Temple and Schur bounds for Cr₂Cu₂ as an open chain of 4

Sites 1, 4 are Cr³⁺ (s = 3/2); sites 2, 3 are Cu²⁺ (s = 1/2). H = Σ J Sᵢ·Sⱼ over 3 bonds (model values, cm⁻¹):
J = 10 on 1–2
J = −10 on 2–3
J = 8 on 3–4
Bound E(S), the lowest energy of total spin S, and find the ground state's spin.

Bounds are rounded outwards (lower ones down, upper ones up), and the squared elements w and the terms of Schur's sum are rounded up. Errors and differences come from the printed numbers.

With S(…) summing spins, H is H₀ = 10 S₁·S₂ + 8 S₃·S₄ plus V = −10 S₂·S₃. If S(1,2) and S(3,4) have spins a and b, H₀ has Kambe's levels ε = 5 a(a+1) + 4 b(b+1) − 40.5. Also −10 S₂·S₃ ≥ −10×(1/2)×(1/2) = −2.5.

By Weyl, a sector's nth level is at least its nth ε − 2.5; ρ is this bound for n = 2. Its first Kambe state has ⟨H⟩ = η ≥ E, where each bond of V adds J × projection factors × the dot product of the groups it joins. V's squared elements w to other states follow from 6j symbols, and only nonzero ones are listed. Temple gives E ≥ η − Σw/(ρ − η) if η < ρ. The Schur complement gives E ≥ L if L < ρ and Σ w/(ε − 2.5 − L) ≤ η − L.

S = 2, 4 multiplets: (a, b) = (1, 1) at ε = −22.5, (1, 2) at −6.5, (2, 1) at −2.5, (2, 2) at 13.5.
  η = −22.5 − 10×(−1/4)×(−1/4) = −23.125, and ρ = −9.
  To (1, 2) at −6.5: w = 10²×9/256 < 3.516
  To (2, 1) at −2.5: w = 10²×9/256 < 3.516
  To (2, 2) at 13.5: w = 10²×21/256 < 8.204
  Temple: E ≥ −23.125 − 15.236/14.125 ≥ −24.204.
  Schur: L = −23.786 works, as 3.516/14.786 + 3.516/18.786 + 8.204/34.786 ≤ 0.2378 + 0.1872 + 0.2359 = 0.6609 ≤ 0.661.

S = 1, 4 multiplets: (a, b) = (1, 1) at ε = −22.5, (1, 2) at −6.5, (2, 1) at −2.5, (2, 2) at 13.5.
  η = −22.5 − 10×(−1/4)×(−1/4)×(−1) = −21.875, and ρ = −9.
  To (1, 2) at −6.5: w = 10²×5/256 < 1.954
  To (2, 1) at −2.5: w = 10²×5/256 < 1.954
  To (2, 2) at 13.5: w = 10²×45/256 < 17.58
  Temple: E ≥ −21.875 − 21.488/12.875 ≥ −23.544.
  Schur: L = −22.652 works, as 1.954/13.652 + 1.954/17.652 + 17.58/33.652 ≤ 0.1432 + 0.1107 + 0.5225 = 0.7764 ≤ 0.777.

S = 0, 2 multiplets: (a, b) = (1, 1) at ε = −22.5, (2, 2) at 13.5.
  η = −22.5 − 10×(−1/4)×(−1/4)×(−2) = −21.25, and ρ = 11.
  To (2, 2) at 13.5: w = 10²×15/64 < 23.44
  Temple: E ≥ −21.25 − 23.44/32.25 ≥ −21.977.
  Schur: L = −21.962 works, as 23.44/32.962 ≤ 0.7112 ≤ 0.712.

Diagonalization certifies −23.6167 ≤ E(2) ≤ −23.6166. Errors from that upper end, relative to η − E ≈ −23.125 + 23.6166 = 0.4916, with Schur and Ritz keeping the lowest Kambe states exactly:
  Weyl: ≥ −25 (281%)
  Temple: ≥ −24.204 (119%)
  1 state: ≥ −23.786 (34%), ≤ −23.125 (100%)
  2 states: ≥ −23.681 (13%), ≤ −23.341 (56%)
  3 states: ≥ −23.635 (3.7%), ≤ −23.476 (29%)
Second-order perturbation theory, −23.125 − 3.516/16 − 3.516/20 − 8.204/36 ≈ −23.748, is too low by 27% of η − E.

For other spins Weyl gives E(3) ≥ −9 from (1, 2), E(4) ≥ 11 from (2, 2). So S = 2 is lowest, by between −22.652 + 23.6166 = 0.9646 and −21.875 + 23.6167 = 1.7417 cm⁻¹.